Weighted cluster bounds for the extended Hubbard model on the triangular lattice at n = 5/6

Spin-½ electrons move on an infinite two-dimensional lattice. The bond vectors, in the lattice basis, are (1,0), (0,1), (1,1). Each site has six bonds.

  H = Σ_bonds [−t T_ij + V n_i n_j] + Σ_sites U d_i,

with T_ij = Σ_σ (c†_iσ c_jσ + h.c.), n_i = n_i↑ + n_i↓ and d_i = n_i↑ n_i↓. Here t = 1, V = 1 and U = 10. There are n = 5/6 electrons per site, and e is the ground-state energy per site. How well do clusters of 2 to 8 sites bound e from below?

Bounds are rounded outwards (lower ones down, upper ones up), and levels are rounded down unless marked “about”. Unless stated otherwise, gaps and percentages come from the printed numbers.

Single bonds. Sharing each site's terms equally among its bonds writes H as a sum of two-site operators h.
  3 per cell: h = −T_12 + n_1 n_2 + (5/3)(d_1 + d_2). Its covalent and even ionic singlets form [[1, −2], [−2, 5/3]]. With N = 0 to 4 electrons the lowest levels are 0, −1, 4/3 − (1/3)√37 ≥ −0.6943, 8/3 and 22/3.
A bond holds N = 5/3 on average, and the cheapest mixture has N = 1 and 2, with weights 1/3 and 2/3, so e ≥ 3 × [1/3 × (−1) + 2/3 × (−0.6943)] = −2.3886.

Upper bounds come from trial states. Uncorrelated sites, filled at random so as to minimize just the on-site terms, have energy 25/12. A Hartree–Fock state in a tripled cell (local spins up to 0.35, hardly any net spin) gives e ≤ 1.1369. Separate strips holding 5/6 of the bonds, in matrix-product states of bond dimension 120, give e ≤ 1.0920. A gap is the distance from a lower bound to 1.0920, relative to the energy 25/12 − 1.0920 ≈ 0.9913 gained over the uncorrelated sites.

Anderson's clusters. Averaging a ground state over the lattice's symmetries keeps its energy and gives equivalent terms equal means. So if a cluster operator h has the same total coefficient, for each type of term, as one cell of H − μ Σ n_i, then e − (5/6)μ = ⟨h⟩, which is at least the lowest level λ of h over all sectors of particle number and Sᶻ. Each bound has its own best μ, and a cluster's means refer to a mixture of the lowest states of h with the right density. The table gives the lower bound on e when each total is shared equally, and when the shares are optimized. Sites are named by position, so 10 is the site at (1,0).
row | sites | shape | bonds | largest sector | equal weights | optimized | gap | seconds
(a) | 00 01 11 | triangle | 3 | 9 | −0.5860 | −0.5860 | 169% | <0.1
(b) | 00 01 10 11 | two triangles | 5 | 36 | −0.2823 | 0.0033 | 110% | 0.1
(c) | 00 01 02 11 12 | three triangles | 7 | 100 | −0.2404 | 0.1791 | 92% | 0.3
(d) | 00 01 02 11 12 22 | four triangles | 9 | 400 | −0.1179 | 0.2804 | 82% | 0.4
(e) | 00 01 10 11 12 21 | four triangles | 9 | 400 | −0.2237 | 0.3064 | 79% | 1
(f) | 00 01 10 11 12 21 22 | six triangles | 12 | 1225 | 0.0058 | 0.4494 | 65% | 1
(g) | 00 01 02 10 11 12 21 22 | seven triangles | 14 | 4900 | 0.0949 | 0.4903 | 61% | 11
Optimized, (c) with 5 sites beats every equal-weight row.

Number the sites as listed, from 1. Row (b) has bonds 12 13 14 24 34. Its optimized weights, at μ = 8.83, round to
  h = −2.58(T_12 + T_13 + T_24 + T_34)/4 − 0.42 T_14 + 8.05(d_1 + d_4)/2 + 1.95(d_2 + d_3)/2 + 1.71(n_1 n_2 + n_1 n_3 + n_2 n_4 + n_3 n_4)/4 + 1.29 n_1 n_4 − 6.89(n_1 + n_4)/2 − 1.94(n_2 + n_3)/2.
With 0, 1, 2, … electrons the lowest levels are about 0.00, −4.36, −7.13, −7.356, −7.354, −6.61, −4.77, −0.95, 4.34. The proved minimum gives e ≥ −7.3561 + 8.83 × 5/6 ≥ 0.0022. A separate certificate, not shown, has less rounded coefficients, and its own minimum over all particle numbers gives 0.0033.

Row (d) has bonds 12 14 23 24 25 35 45 46 56. Its optimized weights, at μ = 7.78, round to
  h = −1.6(T_12 + T_14 + T_23 + T_35 + T_46 + T_56)/6 − 1.4(T_24 + T_25 + T_45)/3 + 1.34(d_1 + d_3 + d_6)/3 + 8.66(d_2 + d_4 + d_5)/3 + 1.09(n_1 n_2 + n_1 n_4 + n_2 n_3 + n_3 n_5 + n_4 n_6 + n_5 n_6)/6 + 1.91(n_2 n_4 + n_2 n_5 + n_4 n_5)/3 − 0.89(n_1 + n_3 + n_6)/3 − 6.89(n_2 + n_4 + n_5)/3.
The levels are about 0.00, −3.32, −5.62, −6.04, −6.196, −6.203, −6.05, −5.53, −4.89, −3.90, −1.63, 2.09, 6.44. The proved minimum gives e ≥ −6.2030 + 7.78 × 5/6 ≥ 0.2803. A separate certificate with less rounded coefficients gives 0.2804.

Row (e) has bonds 12 13 14 24 25 34 36 45 46. Its optimized weights, at μ = 8.08, round to
  h = −0.57(T_12 + T_13)/2 − 0.49 T_14 − 0.89(T_24 + T_34)/2 − 0.19(T_25 + T_36)/2 − 0.86(T_45 + T_46)/2 + 1.39 d_1 + 1.94(d_2 + d_3)/2 + 6.13 d_4 + 0.54(d_5 + d_6)/2 − 0.38(n_1 n_2 + n_1 n_3)/2 + 0.86 n_1 n_4 + 1.62(n_2 n_4 + n_3 n_4)/2 − 0.26(n_2 n_5 + n_3 n_6)/2 + 1.16(n_4 n_5 + n_4 n_6)/2 − 0.85 n_1 − 1.44(n_2 + n_3)/2 − 4.95 n_4 − 0.84(n_5 + n_6)/2.
The levels are about 0.00, −5.19, −6.423, −6.36, −6.407, −6.427, −6.429, −6.33, −6.25, −6.01, −5.67, −2.75, 5.84. The proved minimum gives e ≥ −6.4291 + 8.08 × 5/6 ≥ 0.3042. A separate certificate with less rounded coefficients gives 0.3064.

Row (f) has bonds 12 13 14 24 25 34 36 45 46 47 57 67. In its certificate, at μ = 7.39, h is the sum over rows of the coefficient times the average of the operators.
operators | equal share | mean at equal shares (uncertified) | optimized coefficient, rounded
T_ij, total −3:
  T_12, T_13, T_25, T_36, T_57, T_67 | 1/2 | 0.92 | −0.3
  T_14, T_24, T_34, T_45, T_46, T_47 | 1/2 | 0.60 | −2.7
d_i, total 10:
  d_1, d_2, d_3, d_5, d_6, d_7 | 6/7 | 0.08 | 2.91
  d_4 | 1/7 | 0.02 | 7.09
n_i n_j, total 3:
  n_1 n_2, n_1 n_3, n_2 n_5, n_3 n_6, n_5 n_7, n_6 n_7 | 1/2 | 0.75 | 0.05
  n_1 n_4, n_2 n_4, n_3 n_4, n_4 n_5, n_4 n_6, n_4 n_7 | 1/2 | 0.29 | 2.95
n_i, total −7.39:
  n_1, n_2, n_3, n_5, n_6, n_7 | 6/7 | 0.91 | −3.01
  n_4 | 1/7 | 0.37 | −4.38
The levels are about 0.00, −4.68, −5.64, −5.667, −5.710, −5.706, −5.709, −5.57, −5.32, −5.03, −4.73, −4.41, −4.10, −1.54, 7.22. The proved minimum gives e ≥ −5.7097 + 7.39 × 5/6 ≥ 0.4486. A separate certificate with less rounded coefficients gives 0.4494. Equal weights let ⟨n_1⟩ exceed ⟨n_4⟩ by 0.54, and the optimum brings both to about 0.83.

Reweighting (f) gains 0.4436, or 41% of its gap at equal weights. By the unrounded bounds of separate runs, reweighting only n_i gives 56% of that gain, only n_i n_j gives 50%, only T_ij gives 27% and only d_i gives 11%. Reweighting all but n_i gives 79%, all but n_i n_j gives 95%, all but T_ij gives 73% and all but d_i gives 62%.

The gap 0.6426 of (f) splits among the terms of H by the difference of their uncertified means:
term | coefficient per site | mean in the bound | in the best trial state | part of the gap
T_ij | −3 | 0.6702 | 0.4266 | 0.731
d_i | 10 | 0.0505 | 0.0367 | −0.138
n_i n_j | 3 | 0.6517 | 0.6684 | 0.050

Result: 0.4903 ≤ e ≤ 1.0920, a gap of 61%. The lower bound comes from row (g), by a separate certificate that is not shown. The best mean-field energy found, 1.1369, is too high by 0.0449 to 0.6466.